Bounds on the addition energy of two tetrahedra that share a corner in the Hubbard model

The seven sites have one orbital each, and the 12 bonds are 1–2–3–4, 5–6–7, 1–3, 1–4, 1–5, 1–6, 1–7, 2–4 and 5–7. The Hamiltonian is H = −t Σ hᵢⱼ + Σ εᵢnᵢ + U Σ nᵢ↑nᵢ↓, where hᵢⱼ = Σσ (c†ᵢσ cⱼσ + h.c.) hops along a bond. Here t = −1 and U = 3, so energies are in units of |t|. The site energy εᵢ is −3 on sites 2, 3, 4, 5, 6 and 7, and 0 elsewhere.

E(N) is the lowest energy of this finite lattice model with N electrons and any spin. We bound Δ = E(5) + E(3) − 2E(4).

Bounds are rounded outwards (lower ones down, upper ones up, after a tiny safety margin that can shift even round values). Differences and percentages come from the printed numbers.

The one-electron levels are −4 (four times), −3, −1 and 2, so four free electrons leave an open shell, with four in the four orbitals at −4.

energy | N = 3 | N = 4 | N = 5 | second difference
free electrons | −12.000 | −16.000 | −20.000 | 0.000
least interaction energy | 0 | 0 | 0 | 0
best determinant found (upper bounds) | −11.999 | −15.999 | −18.999 | 1.000
numerical eigenvector (upper bounds) | −11.999 | −15.999 | −18.999 | 1.000

To prove Δ > 0, lower bounds on E(3) and E(5) must add up to more than 2×(−15.999) = −31.998. For each N we minimize ⟨H⟩ over moments for which ⟨A†B⟩ is a positive semidefinite matrix and ⟨A†(Σnᵢ − N)⟩ = 0, averaging over the 72 permutations of the sites that preserve H, and verify the dual solution in interval arithmetic. For N = 3 and 5 every multiplet has a member with total Sᶻ = ½, so that is fixed too. Operators that lead to an impossible sector are set to annihilate the state. Rung 0 draws A and B from 1, cᵢσ, nᵢ, nᵢ↑nᵢ↓, cᵢ↑cᵢ↓ and the spins Sᵢ, and each later rung adds a family, all together with adjoints, spin-rotated images and i ↔ j.

rung | added | most moments | seconds | E(3) ≥ | E(4) ≥ | E(5) ≥ | Δ ≥ | Δ ≤
0 | – | 39 | 0.1 | −12.001 | −16.001 | −20.001 | −0.004 | 1.004
1 | nᵢ↓cᵢ↑ on the 7 sites | 53 | 0.1 | −12.001 | −16.001 | −19.739 | 0.258 | 1.004
2 | Sᶻᵢcⱼ↑ + S⁻ᵢcⱼ↓ on the 12 bonds | 113 | 0.3 | −12.001 | −16.001 | −19.121 | 0.876 | 1.004
3 | Sᶻᵢcₖ↑ + S⁻ᵢcₖ↓ on the 9 pairs i, k two bonds apart | 154 | 0.7 | −12.001 | −16.001 | −19.101 | 0.896 | 1.004
4 | nᵢcⱼ↑ on the 12 bonds | 230 | 1.3 | −12.001 | −16.001 | −19.049 | 0.948 | 1.004
5 | c†ⱼ↓cᵢ↑cᵢ↓ on the 12 bonds | 315 | 1.7 | −12.001 | −16.001 | −19.006 | 0.991 | 1.004
6 | c†c and cc on all 21 pairs (the D, Q and G conditions) | 342 | 2.4 | −12.001 | −16.001 | −19.002 | 0.995 | 1.004

Rung 1 is the first to prove Δ > 0. By the last, four electrons are favoured over both 3 and 5 for every chemical potential between −15.999 + 12.001 = −3.998 and −19.002 + 15.999 = −3.003. The last brackets on the three energies are 0.002, 0.002 and 0.003 wide, which makes that on Δ 0.009 wide, or 0.90% of the trial states' |Δ|.

Rung 6 gives these bounds when it is told less about the sector.

rung 6 with | E(3) ≥ | E(4) ≥ | E(5) ≥ | Δ ≥ | Δ ≤
no condition on Sᶻ | −12.001 | −16.001 | −19.003 | 0.994 | 1.004
only ⟨Σnᵢ⟩ = N | −12.001 | −16.001 | −19.003 | 0.994 | 1.004

These are some of the last rung's uncertified moments, with the symmetry-averaged trial states' in brackets.

moment | N = 3 | N = 4 | N = 5
⟨n₁⟩ | 0.000 (0.000) | 0.000 (0.000) | 0.362 (0.400)
⟨n₂⟩ | 0.500 (0.500) | 0.667 (0.667) | 0.773 (0.767)
Σ⟨nᵢ↑nᵢ↓⟩ | 0.000 (0.000) | 0.000 (0.000) | 0.020 (0.000)

Around other electron numbers, rung 6 gives:

N | E(N) ≥ | E(N) ≤ | Δ ≥ | trial Δ | Δ ≤
2 | −8.001 | −7.999 | – | – | –
3 | −12.001 | −11.999 | −0.004 | 0.000 | 0.004
4 | −16.001 | −15.999 | 0.995 | 1.000 | 1.004
5 | −19.002 | −18.999 | 0.384 | 0.462 | 0.468
6 | −21.613 | −21.537 | 0.741 | 0.865 | 1.017
7 | −23.331 | −23.210 | −0.100 | 0.063 | 0.305
8 | −24.907 | −24.820 | – | – | –